³²P in the s1/2–d3/2–f7/2 shell model with a Gaussian force

³²P is modelled as one proton and three neutrons outside an inert ²⁸Si core, in the finite basis of the orbits 1s1/2, 0d3/2 and 0f7/2 at ε = 0, 1.3 and 3.6 MeV. They interact only through the force v exp(−r₁₂²/b²), for oscillator orbitals of length b, with v = −36, −24, 0 and 0 MeV in triplet-even, singlet-even, triplet-odd and singlet-odd states. Bound the ground-state energy E, the lowest of 568 levels.

Bounds are rounded outwards (lower ones down, upper ones up). Gaps come from the printed numbers, and each set of other percentages is rounded to sum to 100%, counting any unlisted rest.

Some diagonal elements of the interaction V, in MeV:
d3/2–d3/2, J = 0…3: −1.32, −1.64, −0.42, −2.36
d3/2–f7/2, J = 2…5: −2.90, −1.57, −0.97, −2.21 (T = 0) and −0.04, −0.27, −0.04, −1.21 (T = 1)
f7/2–f7/2, J = 0…7: −1.58, −1.42, −0.67, −1.04, −0.33, −1.00, −0.22, −2.33
Between J = 0 pairs in s1/2, d3/2, f7/2, V ≈ [−1.95, −0.52, −0.63; −0.52, −1.32, −1.23; −0.63, −1.23, −1.58].

Average over all determinants of protons (s1/2)¹, neutrons (s1/2)² (d3/2)¹. Pair counts times means of the unrounded V, isospin 0 then 1, are 1.5·(−2.930) + 1.5·(−1.953) for s1/2–s1/2 and 0.5·(−2.085) + 2.5·(−0.463) for s1/2–d3/2. With Σε = 1.3, this centroid gives E ≤ −8.22.

H is the sum over 6 pairs of V + (ε₁ + ε₂)/3, whose lowest eigenvalues, with their (J, T), are at least −3.347 (1⁺, 0), −2.738 (1⁺, 0), −2.450 (0⁺, 1) and −1.576 (3⁺, 0). So E ≥ 6·(−3.347) ≥ −20.09. By Yang's bound one pair state holds at most 4·26/(2·28) = 13/7 pairs, so filling the multiplets gives E ≥ (39/7)·(−3.347) + (3/7)·(−2.738) ≥ −19.83.

Minimizing ⟨H⟩ over two-body density matrices that obey necessary conditions gives a lower bound. Coupled to good angular momentum, the matrix has 47 entries, with ⟨T²⟩ ≥ 2. D, Q and G require ⟨O†O⟩ ≥ 0 for O = aa, a†a† and a†a, and T1 and T2 require ⟨O†O + OO†⟩ ≥ 0 for a†a†a† and a†a†a, in blocks labelled by the rank, parity and isospin of O. Where a row's optimum clearly violates a block not yet imposed, one is named. The last row gives up isospin averaging, to fix exactly Z = 1 valence proton.
conditions | blocks, largest size | E ≥ | gap | violated eigenvalue | time
D | 18, 4 | −16.50 | 194% | G(1⁺, 0): −0.68 | 10 ms
DQ | 36, 4 | −16.34 | 190% | G(1⁺, 0): −0.47 | 30 ms
DG | 42, 5 | −11.31 | 64% | T2(3/2⁺, 1/2): −0.013 | 50 ms
DQG | 60, 5 | −11.31 | 64% | T2(3/2⁺, 1/2): −0.013 | 80 ms
+T1 | 93, 13 | −11.31 | 64% | T2(3/2⁺, 1/2): −0.013 | 0.2 s
+T2 | 132, 38 | −11.20 | 61% | – | 0.6 s
+sharp Z | 144, 76 | −8.91 | 3.3% | – | 9 s
From above, Hartree–Fock (0.1 s) gives −8.33 and diagonalization in the better parity sector (292 states, 20 ms) gives −8.78. So −8.91 ≤ E ≤ −8.78 MeV, with the lower bound from the +sharp Z row, whose own certificate isn't printed. Gaps to that upper bound are shares of 3.97 MeV, the depth of V's lowest eigenvalue.

In the trial state, the DQG certificate's squares make up its gap of 2.53 MeV (G 96%, D 4%). Of its 24 G blocks, these matter most. Listed, from unrounded values, are the lowest eigenvalue at the DQ optimum, the MeV lost if the block is dropped, its squares' value in the trial state, and the main transitions in its leading square.
block | eigenvalue | loss | value | transitions
(1⁺, 0) | −0.47 | 1.9 | 2.13 | 83% f7/2→f7/2, 8% d3/2→d3/2, 8% s1/2→s1/2
(2⁺, 0) | −0.29 | 0.27 | 0.10 | 93% d3/2→s1/2, 6% s1/2→d3/2
(3⁻, 0) | −0.14 | 0.14 | 0.04 | 92% f7/2→s1/2, 6% f7/2→d3/2
(3⁺, 0) | −0.09 | 0.025 | 0.03 | 98% f7/2→f7/2
(2⁻, 0) | −0.04 | 0.0072 | 0.03 | 96% f7/2→d3/2
(5⁻, 0) | −0.09 | 0.0055 | 0.08 | 95% f7/2→d3/2, 5% d3/2→f7/2

The orbits' occupations (uncertified), and the number of pairs in the fullest J = 0 isotriplet, with I the total spin:
optimum | s1/2 | d3/2 | f7/2 | pairs | ⟨I²⟩
DQ | 2.54 | 0.98 | 0.47 | 4.00 | −22.1
DQG | 3.09 | 0.80 | 0.11 | 2.27 | 0.0
+T1 | 3.09 | 0.80 | 0.11 | 2.27 | 0.0
+T2 | 3.15 | 0.74 | 0.11 | 2.30 | 0.03
Hartree–Fock | 2.99 | 1.01 | 0 | 1.49 | 3.0
diagonalization | 2.87 | 1.09 | 0.04 | 1.42 | 2.0

Neighbouring nuclei, with the same H, have these two lower bounds and upper bound:
nucleus | DQG | +T2, proton number fixed exactly | E ≤
³⁰P | −3.04 | −3.04 | −3.03
³¹P | −7.79 | −7.62 | −7.60
³²P | −11.31 | −8.91 | −8.78
³³P | −13.78 | −11.19 | −11.13
³⁴P | −15.85 | −12.76 | −12.37
Removing a neutron from ³²P changes E by 1.16 to 1.31 MeV. E(³¹P) + E(³³P) − 2E(³²P) is between −1.25 and −0.91, so ³²P lies above its neighbours' mean.